Weighted clusters for the spin-1 XXZ model on the stacked breathing kagome lattice, J = (0.4, −1, 0.6), Δ = 1.5

Spins 1 sit on the infinite stacked breathing kagome lattice (identical layers directly above each other). Its 3D cell has three sites (A1 to A3), and A2(1,−1,0) is A2 shifted by (1,−1,0) cells. Each cell's nine bonds form three symmetry classes:
class 1, J₁ = 0.4: A1–A2, A1–A3, A2–A3 (in a layer, making triangles)
class 2, J₂ = −1: A1–A2(1,−1,0), A1–A3(0,−1,0), A2–A3(−1,0,0) (in a layer, making triangles)
class 3, J₃ = 0.6: A1–A1(0,0,1), A2–A2(0,0,1), A3–A3(0,0,1) (between layers, making chains)
H = Σ J (SˣᵢSˣⱼ + SʸᵢSʸⱼ + Δ SᶻᵢSᶻⱼ) counts each bond once, with Δ = 1.5 and ħ = 1. Bound the ground-state energy per site, e.

Bounds are rounded outwards (lower ones down, upper ones up), and the levels in the term-by-term sum down. Gaps and percentages come from the printed numbers.

Let t₁, t₂, t₃ be the means of ⟨SˣSˣ + SʸSʸ⟩ over each class and z₁, z₂, z₃ those of ⟨SᶻSᶻ⟩ over each class. Then e = 0.4 t₁ − t₂ + 0.6 t₃ + 0.6 z₁ − 1.5 z₂ + 0.9 z₃. One bond splits by its total Sᶻ, with levels −0.3 ± √0.41, −0.6, −0.4, 0.4, 0.6 in class 1; 0.75 ± √2.5625, 1.5, 1, −1, −1.5 in class 2; −0.45 ± √0.9225, −0.9, −0.6, 0.6, 0.9 in class 3. Term by term, e ≥ −0.9404 − 1.5 − 1.4105 = −3.8509.

Any state bounds e from above. These repeat a unit along the given cell vectors, perhaps with commuting or disjoint gates on top, so that interval arithmetic can evaluate them on the infinite lattice.
optimized unit | repeated by | e ≤
six unentangled spins | (1,0,0) (0,1,1) (0,0,2) | −2.6 + 10⁻⁶
six spins with 18 commuting gates exp(−iθSᶻSᶻ), one a bond, in local axes | (1,0,0) (0,1,1) (0,0,2) | −2.6480
one 9-site and one 3-site cluster | (1,0,1) (1,−1,−1) (0,1,−2) | −2.6214
one 9-site and one 3-site cluster joined by three 3-site gates | (1,0,1) (1,−1,−1) (0,1,−2) | −2.6407

For Anderson's cluster bound, spread one cell's total couplings, 1.2 for t₁, −3 for t₂, 1.8 for t₃, 1.8 for z₁, −4.5 for z₂ and 2.7 for z₃, over the matching terms in a cluster, to make an operator W. Averaged over its symmetry copies, ⟨W⟩ = 3e in the ground state, so e ≥ λ/3 for its lowest eigenvalue λ. The weights can be tuned, and other terms added with weights that cancel over equivalent places, since neither changes that average. These are four of 20 clusters tried with tuned weights, each the best trade-off of bound and simplicity in its size range, except II, picked as a weaker contrast:
I, A1 with its six neighbours: A1, A2, A3, A3(0,−1,0), A2(1,−1,0), A1(0,0,1), A1(0,0,−1)
II, a square with three of its 14 neighbours: A1, A1(0,0,1), A3(0,−1,1), A3(0,−1,0), A2(1,−1,0), A2(1,−1,1), A2
III, A1 with its six neighbours and one further site: A1, A2, A3, A2(1,−1,0), A3(0,−1,0), A1(0,0,1), A1(0,0,−1), A2(1,0,0)
IV, A1 with its six neighbours and two further sites: A1, A2, A3, A3(0,−1,0), A2(1,−1,0), A1(0,0,1), A1(0,0,−1), A2(1,0,0), A3(−1,0,0)

The table has certified lower bounds on e, with the number of free weights in brackets. The gap is from a row's best bound to the best trial state's energy, relative to that energy's magnitude, 2.6480.
cluster | sites | bonds by class | equal weights | tuned weights | added one- and two-site terms | added three-site terms | gap | seconds
I | 7 | 3+3+2 | −2.8394 | −2.7074 (4) | −2.6951 (9) | −2.6921 (13) | 1.7% | 2
II | 7 | 1+6+3 | −3.2137 | −3.1442 (14) | −3.1269 (42) | −3.1267 (167) | 18% | 45
III | 8 | 3+4+2 | −2.7802 | −2.7024 (10) | −2.6886 (39) | not run | 1.5% | 6
IV | 9 | 3+5+2 | −2.7645 | −2.6942 (6) | −2.6868 (19) | not run | 1.5% | 11
On IV, tuned weights close 60% of the gap from −2.7645 and added one- and two-site terms 6.4%.

Number the sites of I from 1 to 7. Each row's terms share its weight evenly.
for | terms | equal weight | mean in a ground state of that W | tuned weight
t₁ | 1–2, 1–3 | 0.8 | −0.081 | 1.14
t₁ | 2–3 | 0.4 | −0.991 | 0.06
t₂ | 1–4, 1–5 | −2 | 0.040 | −3.5
t₂ | 4–5 | −1 | 0.015 | 0.5
t₃ | 1–6, 1–7 | 1.8 | −0.322 | 1.8
z₁ | 1–2, 1–3 | 1.2 | −0.469 | 1.16
z₁ | 2–3 | 0.6 | −0.009 | 0.64
z₂ | 1–4, 1–5 | −3 | 0.935 | −6.84
z₂ | 4–5 | −1.5 | 0.985 | 2.34
z₃ | 1–6, 1–7 | 2.7 | −0.938 | 2.7
Equal weights let t₁ be −0.991 on 2–3 but −0.081 on the equivalent 1–2. Tuning gives these two terms the weights 0.060 and 0.57, and both means become −0.181 in a mixture of the tuned W's lowest states. For total Sᶻ = 0, 1, 2, 3, 4, W's lowest levels are −8.1257, −8.1183, −7.5970, −6.7477, −4.9389, and no other sector goes below the least of them. With these rounded weights, interval Cholesky factorization proves W ≥ −8.1258, so e ≥ −2.7086. The table's −2.7074 comes from a separate certificate, with the weights tuned to seven decimals.

That optimum still tells apart operators that the lattice makes equivalent. Added terms equalize the set below, the best of up to four tried, using three of the five further free weights.
added terms | mean beforehand | weight
(Sᶻ₁)² | 0.944 | −1.559
(Sᶻ₂)², (Sᶻ₃)² | 0.657 | −0.169
(Sᶻ₄)², (Sᶻ₅)² | 0.955 | 1.312
(Sᶻ₆)², (Sᶻ₇)² | 0.956 | 0.416
The ten earlier weights are now 1.105, 0.095, −3.636, 0.636, 1.8, 1.191, 0.609, −6.298, 1.798, 2.7. With this rounding, W ≥ −8.0862, so e ≥ −2.6954, a gain of 0.0132. The table's −2.6951 comes from a separate certificate, with all nine free weights tuned to seven decimals.

The best lower bound is the table's entry for IV with added one- and two-site terms, whose certificate isn't printed. So −2.6868 ≤ e ≤ −2.6480, which is 0.0480 to 0.0868 below the unentangled state's −2.6. Diagonalizing 9 sites with periods (1,0,1) (1,−1,−1) (0,1,−1) gives an uncertified −2.0568, which the upper bound rules out for the infinite lattice.
uncertified mean | optimum of cluster IV | best trial state | difference × coefficient in e
t₁ | −0.0985 | −0.0485 | 0.0200
t₂ | 0.0673 | 0.0000 | 0.0673
t₃ | −0.2511 | −0.1257 | 0.0752
z₁ | −0.3232 | −0.3286 | −0.0032
z₂ | 0.9259 | 0.9802 | −0.0815
z₃ | −0.9406 | −0.9842 | −0.0392
The last column adds up to 0.0386, which differs from cluster IV's gap of 0.0388 owing to rounding.

Retuning cluster I, without added terms, at other values of Δ gives these bounds, beside some of its uncertified means:
Δ | e ≥ | z₁ | z₂ | z₃
0 | −1.9672 | −0.03 | −0.13 | −0.09
0.5 | −1.9574 | −0.04 | −0.07 | −0.14
1 | −2.0953 | −0.24 | 0.33 | −0.45
2 | −3.5299 | −0.33 | 0.97 | −0.98
2.5 | −4.3790 | −0.33 | 0.98 | −0.99
3.5 | −6.0964 | −0.33 | 0.99 | −1.00
Used as a trial state at another Δ, the original ground state has energy e + (0.4 z₁ − z₂ + 0.6 z₃)(Δ − 1.5), which can't be below that row's bound. Since e ≤ −2.6480, Δ = 3.5 gives 0.4 z₁ − z₂ + 0.6 z₃ ≥ (−6.0964 + 2.6480)/2 ≥ −1.725 and Δ = 1 gives 0.4 z₁ − z₂ + 0.6 z₃ ≤ (−2.0953 + 2.6480)/(−0.5) ≤ −1.105.